Building the Kantorovich potential of three electrons on 10 sites of a triangular lattice

A finite lattice model has three electrons, at most two per site. Along two unit vectors at 60°, the sites are A (4,0), B (1,1), C (3,1), D (1,2), E (2,2), F (0,3), G (1,3), H (1,4), J (1,5), K (0,6):

       A
  B   C
   D E
  F G
     H
      J
     K

The Coulomb pair energy 120/r is rounded to w = 120, 69, 60, 45, 40, 35, 33, 30, 28, 26, 23 at squared distances r² = 1, 3, 4, 7, 9, 12, 13, 16, 19, 21, 28. A pair on one site has w = 360. The mean occupations are ρ = A 0.2, B 0.2, C 0.2, D 0.2, E 0.2, F 0.2, G 0.4, H 1, J 0.2, K 0.2. A plan is a mixture of configurations (lists of occupied sites) with these means, and V is the least mean repulsion of any plan. No quantum state with these occupations has less.

The pair energies are
    A   B   C   D   E   F   G   H   J   K
A 360  45 120  45  60  33  40  33  28  23
B     360  60 120  69  69  60  40  30  26
C         360  69 120  45  60  45  35  28
D             360 120 120 120  60  40  33
E                 360  69 120  69  45  35
F                     360 120  69  45  40
G                         360 120  60  45
H                             360 120  69
J                                 360 120
K                                     360

Given any potential u on the sites, call a configuration's repulsion minus its sum of u its net energy. If c is the lowest of the 210 net energies, averaging gives V ≥ c + Σ u_i ρ_i. Start from u = 0. The lowest configuration is ABK, so V ≥ c = 45 + 23 + 26 = 94.

If every lowest configuration has at most k electrons in a set S, but ρ(S) > k, raising u on S by δ gains δ(ρ(S) − k), until a fuller configuration ties. Each step scans many sets for an S with a large gain. It lists the configurations that are lowest, then one that ties with them soonest and its present net energy.
1. S = EH has ρ = 1.2 but gets none from ABK. ABH has 1 there, at 118, so δ = 24. Now u = (0, 0, 0, 0, 24, 0, 0, 24, 0, 0), c = 94, V ≥ 122.8.
2. S = GH has ρ = 1.4 but gets at most 1 from ABH, ABK, AEK. AGH has 2 there, at 193 − 24 = 169, so δ = 75. Now u = (0, 0, 0, 0, 24, 0, 75, 99, 0, 0), c = 19, V ≥ 152.8.
3. S = CDEFJ has ρ = 1 but gets none from ABH, AGH. AFH has 1 there, at 135 − 99 = 36, so δ = 17. Now u = (0, 0, 17, 17, 41, 17, 75, 99, 17, 0), c = 19, V ≥ 169.8.
4. S = HJ has ρ = 1.2 but gets 1 from ABH, AFH, AGH. AHJ has 2 there, at 181 − 99 − 17 = 65, so δ = 46. Now u = (0, 0, 17, 17, 41, 17, 75, 145, 63, 0), c = −27, V ≥ 179.
5. S = BDEFGK has ρ = 1.4 but gets at most 1 from ABH, AFH, AGH, AHJ. EHK has 2 there, at 173 − 41 − 145 = −13, so δ = 14. Now u = (0, 14, 17, 31, 55, 31, 89, 145, 63, 14), c = −41, V ≥ 184.6.
6. S = BCDEFGJ has ρ = 1.6 but gets 1 from ABH, AFH, AGH, EHK. BEH has 2 there, at 178 − 14 − 55 − 145 = −36, so δ = 5. Now u = (0, 19, 22, 36, 60, 36, 94, 145, 68, 14), c = −46, V ≥ 187.6.
7. S = DFGHJK has ρ = 2.2 but gets at most 2 from ABH, AFH, AGH, BEH, EHK. DHK has 3 there, at 162 − 36 − 145 − 14 = −33, so δ = 13. Now u = (0, 19, 22, 49, 60, 49, 107, 158, 81, 27), c = −72, V ≥ 190.2.
8. S = BCDEG has ρ = 1.2 but gets at most 1 from AFH, AGH, DHK, EHK. BGH has 2 there, at 220 − 19 − 107 − 158 = −64, so δ = 8. Now u = (0, 27, 30, 57, 68, 49, 115, 158, 81, 27), c = −80, V ≥ 191.8.
9. S = J has ρ = 0.2 but gets none from AGH, BGH, DHK, EHK. BHJ has 1 there, at 190 − 27 − 158 − 81 = −76, so δ = 4. Now u = (0, 27, 30, 57, 68, 49, 115, 158, 85, 27), c = −80, V ≥ 192.6.
10. S = C has ρ = 0.2 but gets none from AGH, BGH, BHJ, DHJ, DHK, EHK. CFH has 1 there, at 159 − 30 − 49 − 158 = −78, so δ = 2. Now u = (0, 27, 32, 57, 68, 49, 115, 158, 85, 27), c = −80, V ≥ 193.

The lowest configurations can now be mixed into ρ, and such a plan attains the bound:
probability | configuration | repulsion | sum of u
0.2 | AGH | 40 + 33 + 120 = 193 | 273
0.2 | BGH | 60 + 40 + 120 = 220 | 300
0.2 | CFH | 45 + 45 + 69 = 159 | 239
0.2 | DHJ | 60 + 40 + 120 = 220 | 300
0.2 | EHK | 69 + 35 + 69 = 173 | 253
Hence V = 0.2·193 + 0.2·220 + 0.2·159 + 0.2·220 + 0.2·173 = 193, which is 340.08 below the mean field, ½Σ_ij w_ij ρ_i ρ_j = 533.08. Relative to that 340.08, the gap was 29% initially, 12% after step 2, 2.5% after step 5, 0.35% after step 8 and 0.12% after step 9.

An error in the potential leaves the bound valid, at this price:
change | a lowest configuration | change in c | change in Σ u_i ρ_i | loss
u_H + 5 | AGH | −5 | 5 | 0
u_H − 5 | BGJ | 3 | −5 | 2
u_A + 5 | AGH | −5 | 1 | 4
u_A − 5 | BGH | 0 | −1 | 1
u_C + 5 | CFH | −5 | 1 | 4
u_C − 5 | AGH | 0 | −1 | 1
u_E + 5 | EHK | −5 | 1 | 4
u_E − 5 | AGH | 0 | −1 | 1